Density-matrix bounds for H₂GeAsH as it twists about Ge–As, (6e, 5o)

The model geometry is planar Cs, with these bond lengths in Å: Ge–As 2.23; Ge–H1 1.54; Ge–H2 1.54; As–H3 1.53. Angles: H1–Ge–As 122°, H2–Ge–As 127°, H3–As–Ge 90°. Dihedral: H1–Ge–As–H3 180°. From there the two halves turn rigidly about Ge–As, until the dihedral H1–Ge–As–H3 is θ = 180°, 160°, 140°, 125°, 110°, 100° and 90°. At each point H is the Coulomb Hamiltonian of 6 electrons in the 5 natural orbitals of a singlet CASSCF/cc-pVDZ solution, with 31 inner orbitals kept full. This finite model is defined by its integrals in double precision, and its lower bounds say nothing about the continuum.

Orbitals at 180° (main atomic weights):
1: σ(Ge–As); As 4s 73%, As 4p 12%
2: σ(Ge–As); As 4p 56%, Ge 4p 22%
3: π(Ge–As); As 4p 60%, Ge 4p 39%
4: π*(Ge–As); Ge 4p 58%, As 4p 39%
5: σ*(Ge–As); As 4p 43%, Ge 4s 25%

E(θ) is H's lowest singlet eigenvalue, in millihartree (mEh) from −4311.221 hartree. The correlation energy will mean its depth below the restricted Hartree–Fock solution of H that is reached from Φ, the closed-shell determinant of these orbitals with most weight in that state. How do the lower bounds hold up along this path, and do MP2 or coupled cluster fall below them?

Energy bounds are rounded outwards (lower ones down, upper ones up), and MP2, CCSD and CCSD(T) energies towards E. The bounds' gaps, and the percentages that follow, come from the printed numbers.

⟨H⟩ is linear in the one- and two-electron density matrices (the moments), so its minimum under conditions that every state obeys is a lower bound, here certified in interval arithmetic. The minimizing moments are called the optimum. With annihilators a, occupations n = a†a and their total N, ⟨B†B⟩ ≥ 0 for any linear combination B of monomials aa (D), a†a† (Q) or a†a (G). For aaa (T1) or a†aa (T2), the three-electron terms cancel in ⟨B†B + BB†⟩ ≥ 0. The moments are spin-invariant, and obey the sum rules ⟨X(N − 6)⟩ = ⟨XS_z⟩ = 0 for X = 1 or a†a.

Full CI gives the trial state Ψ, which is numerically exact, so the gaps below are the lower bounds' own slack.
θ | natural occupations | weight of Φ | correlation energy | E ≤
180° | 2.00 1.97 1.91 0.10 0.03 | 0.94 | 42.4 | −42.896
160° | 2.00 1.97 1.90 0.10 0.03 | 0.93 | 42.5 | −39.034
140° | 2.00 1.97 1.90 0.11 0.03 | 0.93 | 42.8 | −27.710
125° | 2.00 1.97 1.88 0.12 0.03 | 0.93 | 42.9 | −14.796
110° | 2.00 1.97 1.87 0.13 0.03 | 0.92 | 42.5 | 1.269
100° | 2.00 1.97 1.87 0.13 0.03 | 0.92 | 41.0 | 13.316
90° | 2.00 1.98 1.96 0.04 0.02 | 0.97 | 30.0 | 24.575

Lower bounds, with each gap as a share of the correlation energy:
θ | DQ | DQG | DQG+T1 | DQG+T1+T2
180° | −127.3 (199%) | −45.33 (5.7%) | −43.821 (2.2%) | −42.955 (0.14%)
160° | −123.4 (199%) | −41.47 (5.7%) | −39.961 (2.2%) | −39.091 (0.13%)
140° | −111.6 (196%) | −30.14 (5.7%) | −28.635 (2.2%) | −27.762 (0.12%)
125° | −97.8 (193%) | −17.19 (5.6%) | −15.703 (2.1%) | −14.842 (0.11%)
110° | −80.0 (191%) | −1.04 (5.4%) | 0.424 (2.0%) | 1.229 (0.094%)
100° | −66.5 (195%) | 11.09 (5.4%) | 12.533 (1.9%) | 13.279 (0.090%)
90° | −37.5 (207%) | 23.177 (4.7%) | 24.037 (1.8%) | 24.567 (0.027%)
mean seconds | 0.04 | 0.07 | 0.1 | 0.4

Next is the DQG optimum, uncertified. An eigenvalue is the least value of a condition's mean square over B with coefficients of norm 1 (– if above −10⁻⁵).
θ | DQG gap | largest difference from Ψ's occupations | T1 eigenvalue | T2 eigenvalue | gap closed by T1
180° | 2.434 | 0.0087 | −0.0044 | −0.0072 | 62%
160° | 2.436 | 0.0087 | −0.0045 | −0.0072 | 62%
140° | 2.43 | 0.0087 | −0.0049 | −0.0080 | 62%
125° | 2.394 | 0.0083 | −0.0052 | −0.0090 | 62%
110° | 2.309 | 0.0076 | −0.0055 | −0.0098 | 63%
100° | 2.226 | 0.0070 | −0.0055 | −0.0098 | 65%
90° | 1.398 | 0.0041 | −0.0045 | −0.0066 | 62%

At 180°, Ψ has the leading weights |22200⟩ 0.936, |22020⟩ 0.037, |21111⟩ 0.015 (digits are occupations of that point's natural orbitals, in order). The DQG optimum violates T1, for example on orbitals 1, 2 [σ(Ge–As)], 3 [π(Ge–As)], 4 [π*(Ge–As)] and 5 [σ*(Ge–As)]. Take B₁ = a₂↑a₁↓a₁↑, B₂ = a₅↑a₄↑a₃↓ and B₃ = a₅↓a₅↑a₂↑, with {B₁†, B₂} = 0 (braces are anticommutators).
rounded mean of | Ψ | DQG
{B₁†, B₁} = n₁↑n₁↓n₂↑ + (1−n₁↑)(1−n₁↓)(1−n₂↑) = 1 − n₁↑ − n₁↓ − n₂↑ + n₁↑n₁↓ + n₁↑n₂↑ + n₁↓n₂↑ | 0.9810 | 0.9811
{B₂†, B₂} = n₃↓n₄↑n₅↑ + (1−n₃↓)(1−n₄↑)(1−n₅↑) | 0.0038 | 0.0041
{B₃†, B₃} = n₂↑n₅↑n₅↓ + (1−n₂↑)(1−n₅↑)(1−n₅↓) | 0.0035 | 0.0024
{B₁†, B₃} = [n₂↑ + (1−n₂↑)]a†₁↑a†₁↓a₅↓a₅↑ = a†₁↑a†₁↓a₅↓a₅↑ | −0.0330 | −0.0492
{B₂†, B₃} = −[n₅↑ + (1−n₅↑)]a†₃↓a†₄↑a₅↓a₂↑ = −a†₃↓a†₄↑a₅↓a₂↑ | 0.0027 | 0.0036
For B = B₁ − 7B₂ + 12B₃, the last column gives ⟨B†B + BB†⟩ = 0.9811 + 49×0.0041 + 144×0.0024 − 24×0.0492 − 168×0.0036 = −0.2580, against 0.4256 in Ψ. Alone, this 3×3 block gives E ≥ −45.14, closing 7.8% of the gap.

That optimum also violates T2, for example on orbitals 2 [σ(Ge–As)], 3 [π(Ge–As)], 4 [π*(Ge–As)] and 5 [σ*(Ge–As)]. Take B₁ = a†₅↓a₅↑a₄↑ and B₂ = a†₃↓a₅↑a₂↑.
rounded mean of | Ψ | DQG
{B₁†, B₁} = n₄↑n₅↑(1−n₅↓) + (1−n₄↑)(1−n₅↑)n₅↓ = n₅↓ + n₄↑n₅↑ − n₄↑n₅↓ − n₅↑n₅↓ | 0.0038 | 0.0035
{B₂†, B₂} = n₂↑(1−n₃↓)n₅↑ + (1−n₂↑)n₃↓(1−n₅↑) | 0.0026 | 0.0010
{B₁†, B₂} = [n₅↑ + (1−n₅↑)]a†₃↓a†₄↑a₅↓a₂↑ = a†₃↓a†₄↑a₅↓a₂↑ | −0.0027 | −0.0036
In the last column the cross term's size exceeds the Cauchy–Schwarz limit √(0.0035×0.0010) = 0.0019. For B = B₁ + B₂, ⟨B†B + BB†⟩ = 0.0035 + 0.0010 − 2×0.0036 = −0.0027, against 0.0010 in Ψ. Alone, this 2×2 block gives E ≥ −45.21, closing 4.9% of the gap.

At 160°, where the DQG gap is largest in mEh, Ψ has the leading weights |22200⟩ 0.935, |22020⟩ 0.038, |21111⟩ 0.015. The DQG optimum violates T1, for example on orbitals 1, 2 [σ(Ge–As)], 3 [π(Ge–As)], 4 [π*(Ge–As)] and 5 [σ*(Ge–As)]. Take B₁ = a₂↑a₁↓a₁↑, B₂ = a₅↑a₄↑a₃↓ and B₃ = a₅↓a₅↑a₂↑, with {B₁†, B₂} = 0.
rounded mean of | Ψ | DQG
{B₁†, B₁} = n₁↑n₁↓n₂↑ + (1−n₁↑)(1−n₁↓)(1−n₂↑) = 1 − n₁↑ − n₁↓ − n₂↑ + n₁↑n₁↓ + n₁↑n₂↑ + n₁↓n₂↑ | 0.9810 | 0.9810
{B₂†, B₂} = n₃↓n₄↑n₅↑ + (1−n₃↓)(1−n₄↑)(1−n₅↑) | 0.0038 | 0.0040
{B₃†, B₃} = n₂↑n₅↑n₅↓ + (1−n₂↑)(1−n₅↑)(1−n₅↓) | 0.0035 | 0.0024
{B₁†, B₃} = [n₂↑ + (1−n₂↑)]a†₁↑a†₁↓a₅↓a₅↑ = a†₁↑a†₁↓a₅↓a₅↑ | −0.0328 | −0.0487
{B₂†, B₃} = −[n₅↑ + (1−n₅↑)]a†₃↓a†₄↑a₅↓a₂↑ = −a†₃↓a†₄↑a₅↓a₂↑ | 0.0027 | 0.0036
For B = B₁ − 7B₂ + 12B₃, the last column gives ⟨B†B + BB†⟩ = 0.9810 + 49×0.0040 + 144×0.0024 − 24×0.0487 − 168×0.0036 = −0.2510, against 0.4304 in Ψ. Alone, this 3×3 block gives E ≥ −41.28, closing 7.8% of the gap.

That optimum also violates T2, for example on orbitals 2 [σ(Ge–As)], 3 [π(Ge–As)], 4 [π*(Ge–As)] and 5 [σ*(Ge–As)]. Take B₁ = a†₅↓a₅↑a₄↑ and B₂ = a†₃↓a₅↑a₂↑.
rounded mean of | Ψ | DQG
{B₁†, B₁} = n₄↑n₅↑(1−n₅↓) + (1−n₄↑)(1−n₅↑)n₅↓ = n₅↓ + n₄↑n₅↑ − n₄↑n₅↓ − n₅↑n₅↓ | 0.0038 | 0.0035
{B₂†, B₂} = n₂↑(1−n₃↓)n₅↑ + (1−n₂↑)n₃↓(1−n₅↑) | 0.0025 | 0.0010
{B₁†, B₂} = [n₅↑ + (1−n₅↑)]a†₃↓a†₄↑a₅↓a₂↑ = a†₃↓a†₄↑a₅↓a₂↑ | −0.0027 | −0.0036
In the last column the cross term's size exceeds the Cauchy–Schwarz limit √(0.0035×0.0010) = 0.0019. For B = B₁ + B₂, ⟨B†B + BB†⟩ = 0.0035 + 0.0010 − 2×0.0036 = −0.0027, against 0.0009 in Ψ. Alone, this 2×2 block gives E ≥ −41.35, closing 4.9% of the gap.

At 90°, Ψ has the leading weights |22200⟩ 0.968, |22020⟩ 0.013, |21111⟩ 0.010. The DQG optimum violates T2, for example on orbitals 2 [on As], 3 [mixed], 4 [σ*(Ge–As)] and 5 [partly outer]. Take B₁ = a†₃↓a₅↑a₃↑ and B₂ = a†₂↓a₄↑a₃↑.
rounded mean of | Ψ | DQG
{B₁†, B₁} = n₃↑(1−n₃↓)n₅↑ + (1−n₃↑)n₃↓(1−n₅↑) = n₃↓ − n₃↑n₃↓ + n₃↑n₅↑ − n₃↓n₅↑ | 0.0059 | 0.0046
{B₂†, B₂} = (1−n₂↓)n₃↑n₄↑ + n₂↓(1−n₃↑)(1−n₄↑) | 0.0027 | −0.0003
{B₁†, B₂} = −[n₃↑ + (1−n₃↑)]a†₂↓a†₅↑a₄↑a₃↓ = −a†₂↓a†₅↑a₄↑a₃↓ | 0.0035 | 0.0040
The last column's −0.0003 for B₂ is already impossible, and the cross term makes it worse. For B = B₁ − B₂, ⟨B†B + BB†⟩ = 0.0046 − 0.0003 − 2×0.0040 = −0.0037, against 0.0016 in Ψ. Alone, this 2×2 block, the better of two tried, gives E ≥ 23.436, closing 19% of the gap.

MP2, CCSD (iterated from the CISD amplitudes) and CCSD(T) are floating-point values for the same H, on the restricted Hartree–Fock solution that Φ relaxes to.
θ | HOMO–LUMO gap (hartree) | MP2 | CCSD | CCSD(T)
180° | 0.37 | −31.2 | −42.43 | −42.65
160° | 0.37 | −27.1 | −38.55 | −38.78
140° | 0.36 | −15.2 | −27.17 | −27.44
125° | 0.34 | −1.5 | −14.15 | −14.51
110° | 0.32 | 15.6 | 2.13 | 1.59
100° | 0.31 | 27.7 | 14.37 | 13.66
90° | 0.48 | 31.7 | 24.88 | 24.691
All the values shown lie above the upper bounds, and so above E.

One point's lower bound and another's upper bound enclose E(90°) − E(180°), which the trial energies put at 67.471.
conditions | at least | at most | width over that
DQG | 23.177 − (−42.896) = 66.073 | 24.575 − (−45.33) = 69.905 | 5.7%
DQG+T1 | 24.037 − (−42.896) = 66.933 | 24.575 − (−43.821) = 68.396 | 2.2%
DQG+T1+T2 | 24.567 − (−42.896) = 67.463 | 24.575 − (−42.955) = 67.53 | 0.099%
DQG proves that 180° is the lowest of these points in this orbital space, whereas DQ cannot rule out 160°, 140°, 125°, 110° or 100°.